The order of the low levels of He₃⁴⁺ beside a charge −1 (square, R = 1.25 bohr)

Two electrons move in the continuum around fixed point charges: He(1), He(2), He(3) and X go round a square of side R, where R = 1.25. In atomic units Ĥ = h₁ + h₂ + 1/r₁₂, with h = −∇²/2 − 2/r_He(1) − 2/r_He(2) − 2/r_He(3) + 1/r_X. Energies omit the Coulomb energy among the centres, −2·2/1.25 + 2·4/1.25 − 2/1.768 + 4/1.768 ≈ 4.331. The point group is C2v, with He(1) at (0, 0.88, −0.13), He(2) at (0, 0, 0.76), He(3) at (0, −0.88, −0.13) and X at (0, 0, −1.01). Levels are numbered 1¹A₁, 2¹A₁, … in each sector. How much of their order can be proved?

Bounds are rounded outwards (lower ones down, upper ones up). Gaps come from the printed numbers.

The states of h below −0.96 are counted by the eigenvalues above 1 of its Birman–Schwinger kernel. Expanding that in 1540 Sturmians, with a bound on the rest, shows that eigenvalue number 15 is at most 0.961, so there are only 14: 7×a₁ + 3×b₂ + 3×b₁ + a₂. Gaussian orbitals |i⟩ approximate those, and 2×b₂ + 4×a₁ + a₂ + 2×b₁ more allow for correlation. Bounds on their residuals prove h ≥ Σ eᵢ|i⟩⟨i| − 0.96(1 − P), where P projects on all 23. These are the main ones used below, with their radius about the centre of |charge|, their mean inverse distance from each kind of centre (which shows where they sit) and their e:

orbital | √⟨r²⟩ | ⟨1/r_He(1)⟩ | ⟨1/r_He(2)⟩ | ⟨1/r_X⟩ | e
1a₁ | 0.961 | 1.04 | 1.76 | 0.67 | −4.898
1b₂ | 1.19 | 1.38 | 0.82 | 0.71 | −3.638
2a₁ | 1.23 | 1.10 | 1.38 | 0.71 | −3.158
1b₁ | 1.58 | 0.67 | 0.81 | 0.56 | −2.271
3a₁ | 2.1 | 0.57 | 0.75 | 0.45 | −1.936
2b₂ | 2.2 | 0.63 | 0.65 | 0.45 | −1.625

Without repulsion a configuration has its bare energy, the sum of its e. A state with an electron outside P is only known to lie above −4.898 − 0.96 = −5.858, a ceiling on every bound from these orbitals. Bazley's projection restores part of the repulsion: by Cauchy–Schwarz, 1/r₁₂ is at least the operator that is (Q r₁₂ Q)⁻¹ on a set Q of configurations and 0 elsewhere, so that replacement lowers every level. Here Q holds all 529 products, and the true Ĥ in the same space gives upper bounds (16 s). Each gap is relative to the level's distance below the one-electron ion at −4.896.

level | leading configuration (uncertified) | its bare energy | lower | upper | gap
1¹A₁ | (1a₁)² 96% | −4.898 − 4.898 = −9.796 | −8.768 | −8.715 | 1.4%
1³B₂ | 1a₁ 1b₂ 99% | −4.898 − 3.638 = −8.536 | −7.872 | −7.859 | 0.44%
1¹B₂ | 1a₁ 1b₂ 96% | −4.898 − 3.638 = −8.536 | −7.587 | −7.525 | 2.4%
1³A₁ | 1a₁ 2a₁ 99% | −4.898 − 3.158 = −8.056 | −7.350 | −7.332 | 0.74%
2¹A₁ | 1a₁ 2a₁ 84% | −4.898 − 3.158 = −8.056 | −7.083 | −7.013 | 3.3%
1³B₁ | 1a₁ 1b₁ 98% | −4.898 − 2.271 = −7.169 | −6.539 | −6.524 | 0.92%
1¹B₁ | 1a₁ 1b₁ 94% | −4.898 − 2.271 = −7.169 | −6.444 | −6.409 | 2.3%
3¹A₁ | (1b₂)² 74% | −3.638 − 3.638 = −7.276 | −6.419 | −6.342 | 5.3%
2³A₁ | 1a₁ 3a₁ 96% | −4.898 − 1.936 = −6.834 | −6.301 | −6.290 | 0.79%
4¹A₁ | 1a₁ 3a₁ 83% | −4.898 − 1.936 = −6.834 | −6.223 | −6.189 | 2.6%
2³B₂ | 1b₂ 2a₁ 98% | −3.638 − 3.158 = −6.796 | −6.188 | −6.173 | 1.2%
2¹B₂ | 1a₁ 2b₂ 69% | −4.898 − 1.625 = −6.523 | −6.049 | −6.018 | 2.8%
3³B₂ | 1a₁ 2b₂ 88% | −4.898 − 1.625 = −6.523 | −6.009 | −5.973 | 3.3%

The same calculation puts every other level at −5.927 or above, so exactly 7·1 + 6·3 = 25 states lie lower, counting each level's spin and spatial degeneracy. The proved order is 1¹A₁ < 1³B₂ < 1¹B₂ < 1³A₁ < 2¹A₁ < 1³B₁ < {1¹B₁, 3¹A₁} < 2³A₁ < 4¹A₁ < 2³B₂ < 2¹B₂ < 3³B₂, with overlapping enclosures in braces. Repulsion puts 1³B₁ below 3¹A₁, although 1a₁ 1b₁ starts 0.107 above (1b₂)².

Separate Temple–Lehmann bounds with correlated Gaussians narrow 1¹A₁ to [−8.7197614, −8.7197236], 1³B₂ to [−7.8602641, −7.8602199], 1¹B₂ to [−7.5324453, −7.5323742], 2¹A₁ to [−7.0261, −7.0226], 3¹A₁ to [−6.365, −6.353] and 4¹A₁ to [−6.211, −6.196]. That sharpens the order to 1¹A₁ < 1³B₂ < 1¹B₂ < 1³A₁ < 2¹A₁ < 1³B₁ < 1¹B₁ < 3¹A₁ < 2³A₁ < 4¹A₁ < 2³B₂ < 2¹B₂ < 3³B₂.

Where one configuration makes up at least half of both a triplet and a singlet of the same symmetry, the best of these enclosures test Hund's rule. The means are those of the pure configuration in each spin:

configuration | levels | ⟨r₁₂⟩ | ⟨1/r₁₂⟩ | singlet − triplet | lower level
1a₁ 1b₂ | 1³B₂, 1¹B₂ | 1.64, 1.18 | 0.692, 1.11 | [0.3277746, 0.3278899] | triplet
1a₁ 2a₁ | 1³A₁, 2¹A₁ | 1.54, 1.20 | 0.740, 1.20 | [0.3059, 0.3274] | triplet
1a₁ 1b₁ | 1³B₁, 1¹B₁ | 1.73, 1.53 | 0.674, 0.840 | [0.080, 0.130] | triplet
1a₁ 3a₁ | 2³A₁, 4¹A₁ | 2.04, 1.96 | 0.577, 0.715 | [0.079, 0.105] | triplet
1a₁ 2b₂ | 3³B₂, 2¹B₂ | 2.04, 2.01 | 0.582, 0.643 | [−0.076, −0.009] | singlet